The vorticity at which a superconducting disc nucleates in a non-uniform field

The linearized Ginzburg–Landau operator H = (−i∇ − A)² − 6r² acts on the continuum disc r < 1, with ∂ψ/∂r = −2ψ at r = 1. The field is B = 8r², so A_φ = 2r³. Which angular factor e^(imφ) has the lowest level E, and what is E?

Bounds are rounded outwards (lower ones down, upper ones up). Gaps come from the printed numbers.

The enclosed flux is Φ = 2r⁴ quanta, and sector m has the potential (m − Φ)²/r² − 6r². Since 0 ≤ Φ ≤ 2, any m < 0 or m > 2 has a higher potential everywhere than the nearer of those two, and can't be lowest. Put x = r² and write the radial function as r^|m| f(x). For f > 0 obeying the boundary conditions, a sector's lowest level lies within the range of Hf/f (Barta). When its numerator and denominator are expanded in x^j(1 − x)^(n − j), with n the larger degree, Hf/f is a weighted mean of the ratios of their coefficients. Numerical solutions suggest separating the sectors at 2.2.

m = 0: Hf = −4x f″ − 4f′ − (6x − 4x³)f, with f′(1) = −f(1).
  f = 2 − x, f′ = −1,
  Hf/f = (4 − 12x + 6x² + 8x³ − 4x⁴)/(2 − x).
The ratios are 4/2 ≈ 2.00, 4/7 ≈ 0.57, −6/9 ≈ −0.67, 0/5 ≈ 0.00, 2/1 ≈ 2.00, all below 2.2.

m = 1: Hf = −4x f″ − 8f′ − (10x − 4x³)f, with f′(1) = −(3/2)f(1).
  f = 14 − 4x − 7x² + 3x³, f′ = −4 − 14x + 9x²,
  Hf/f = (32 + 28x − 104x² + 126x³ − 46x⁴ − 28x⁵ + 12x⁶)/(14 − 4x − 7x² + 3x³).
The ratios are 32/14 ≈ 2.29, 220/80 ≈ 2.75, 516/183 ≈ 2.82, 630/215 ≈ 2.93, 468/137 ≈ 3.42, 174/45 ≈ 3.87, 20/6 ≈ 3.33, all above 2.2.

m = 2: Hf = −4x f″ − 12f′ − (14x − 4x³)f, with f′(1) = −2f(1).
  f = 3 − 2x, f′ = −2,
  Hf/f = (24 − 42x + 28x² + 12x³ − 8x⁴)/(3 − 2x).
The ratios are 24/3 ≈ 8.00, 54/10 ≈ 5.40, 46/12 ≈ 3.83, 38/6 ≈ 6.33, 14/1 ≈ 14.00, all above 2.2.

So the ground state has m = 0. Polynomials fitted to flatten Hf/f about the numerical energies, checked exactly, for it and for m = 1, which lies about 2.28 higher:
degree | E ≥ | E ≤ | m = 1 level ≥ | ≤ | E's gap/splitting | seconds
3 | 0.791 | 0.863 | 2.99 | 3.24 | 0.032 | 0.01
4 | 0.792 | 0.861 | 3.063 | 3.161 | 0.030 | 0.01
6 | 0.8286 | 0.8299 | 3.1103 | 3.1118 | 5.7e-4 | 0.03
8 | 0.829218 | 0.829231 | 3.111025 | 3.111040 | 5.7e-6 | 0.02

The candidate sectors' lowest levels are about 0.829 (m = 0), 3.111 (m = 1) and 7.325 (m = 2).

The lowest sector as B is scaled:
factor | m | lower | upper
0.3 | 0 | 0.1988 | 0.1989
0.55 | 0 | 0.3516 | 0.3517
0.85 | 0 | 0.6435 | 0.6436
1 | 0 | 0.8292 | 0.8293
1.1 | 0 | 0.9660 | 0.9661